Random springs in a harmonic Shastry–Sutherland lattice: the zero-point energy

Atoms of mass 1 on the infinite Shastry–Sutherland lattice (a square lattice with orthogonal diagonals in every second square) have one displacement x each. A site has 4 square bonds and 1 diagonal bond. A bond costs ½K(x_i − x_j)², with K = 1 (square) and 2 (diagonal), and each site has a tether x². Independently, with probability 1/2, each bond has its stiffness multiplied by 4.
Bound the quantum ground-state energy per atom, e, with ħ = 1.

Bounds and ranges, including those in percent, are rounded outwards (lower ends down, upper ends up). Gaps and other percentages come from the printed bounds.

Let ξ = 1 or 4 be the factor on a bond's stiffness, so that ξ_k = ⟨ξᵏ⟩ = 5/2, 17/2, 65/2, 257/2. With D the force-constant matrix in mass-weighted coordinates, e = ½ tr √D per atom. This is 1.38744 to 1.38745 if every ξ = 1, and 2.46811 to 2.46812 if every ξ = 4. It is jointly concave in the ξ's and, as a trace norm, jointly convex in their square roots. By Jensen's inequality, the uniform crystal with ξ = 5/2 gives e ≤ 2.0033, and that with ξ = 9/4 = ⟨√ξ⟩² gives e ≥ 1.9146. Raising one ξ lowers D^(−1/2), and with it the slope of e in any other, so e is also concave in the probability. Two pure domains thus give e ≥ 1/2 × 1.38744 + 1/2 × 2.46811 ≥ 1.9277.

At most μ₀ = 1 mode per atom can have ω > 0. The moments μ_k = tr Dᵏ per atom are sums over closed walks on the springs. Staying on one has the weight K(1/m_i + 1/m_j), and stepping to another at the same atom ±K/m (a tether is a spring with one end fixed). Using one bond j times brings a factor ξ_j:
μ₁ = 2 + 6ξ₁ = 17
μ₂ = 4 + 24ξ₁ + 16ξ₂ + 28ξ₁² = 375
μ₃ = 8 + 72ξ₁ + 96ξ₂ + 168ξ₁² + 48ξ₃ + 216ξ₁ξ₂ + 84ξ₁³ = 19033/2
μ₄ = 16 + 192ξ₁ + 384ξ₂ + 672ξ₁² + 384ξ₃ + 1728ξ₁ξ₂ + 672ξ₁³ + 160ξ₄ + 832ξ₁ξ₃ + 396ξ₂² + 1400ξ₁²ξ₂ + 64ξ₁⁴ = 261306

Now 2e sums ω over the modes, and μ_k sums ω²ᵏ. By Hölder's inequality, e ≤ ½√(μ₀μ₁) ≤ 2.0616 and e ≥ ½√(μ₁³/μ₂) ≥ 1.8097. Polynomials that are nonnegative for ω ≥ 0 and have no odd power beyond ω, summed over the modes, do better:
(ω − 3)²(ω − 5)²(ω² + 16ω + 79) = ω⁶ − 83ω⁴ + 3811ω² − 15360ω + 17775 ≥ 0, so 30720e ≤ 17775μ₀ + 3811μ₁ − 83μ₂ + μ₃, or e ≤ 1.9842.
ω(ω − 4)²(ω − 5)²(101ω³ + 1818ω² + 11821ω + 29160) = 101ω⁸ − 8682ω⁶ + 291381ω⁴ − 5769200ω² + 11664000ω ≥ 0, so 23328000e ≥ 5769200μ₁ − 291381μ₂ + 8682μ₃ − 101μ₄, or e ≥ 1.9306.

Such polynomials with n double roots need the moments up to μ_2n, and the best roots are Gauss nodes. The moments are exact, from an expansion in the fluctuations of ξ with the listed number of terms.
n | μ_2n/μ_(2n−1) | terms | e ≥ | e ≤ | gap/upper bound | seconds from n − 1 to n
2 | 27.5 | 161 | 1.940 | 1.984 | 2.2% | 0.003
3 | 29.7 | 1415 | 1.9647 | 1.9762 | 0.58% | 0.008
4 | 30.9 | 11925 | 1.9711 | 1.9749 | 0.19% | 0.05
5 | 31.7 | 97291 | 1.97331 | 1.97456 | 0.063% | 0.5
6 | 32.2 | 777943 | 1.97404 | 1.97448 | 0.022% | 5
In all, 1.97404 ≤ e ≤ 1.97448.

The random mixture lies 2.39% to 2.43% above two pure domains. At other probabilities, with n = 5:
probability | μ₁ | μ₂ | e ≥ | e ≤ | excess over domains
0.1 | 9.8 | 122.52 | 1.51236 | 1.51327 | 1.12% to 1.19%
0.25 | 12.5 | 207.75 | 1.69276 | 1.69394 | 2.12% to 2.20%
0.75 | 21.5 | 573.75 | 2.23055 | 2.23165 | 1.48% to 1.54%
0.9 | 24.2 | 708.12 | 2.37485 | 2.37585 | 0.62% to 0.67%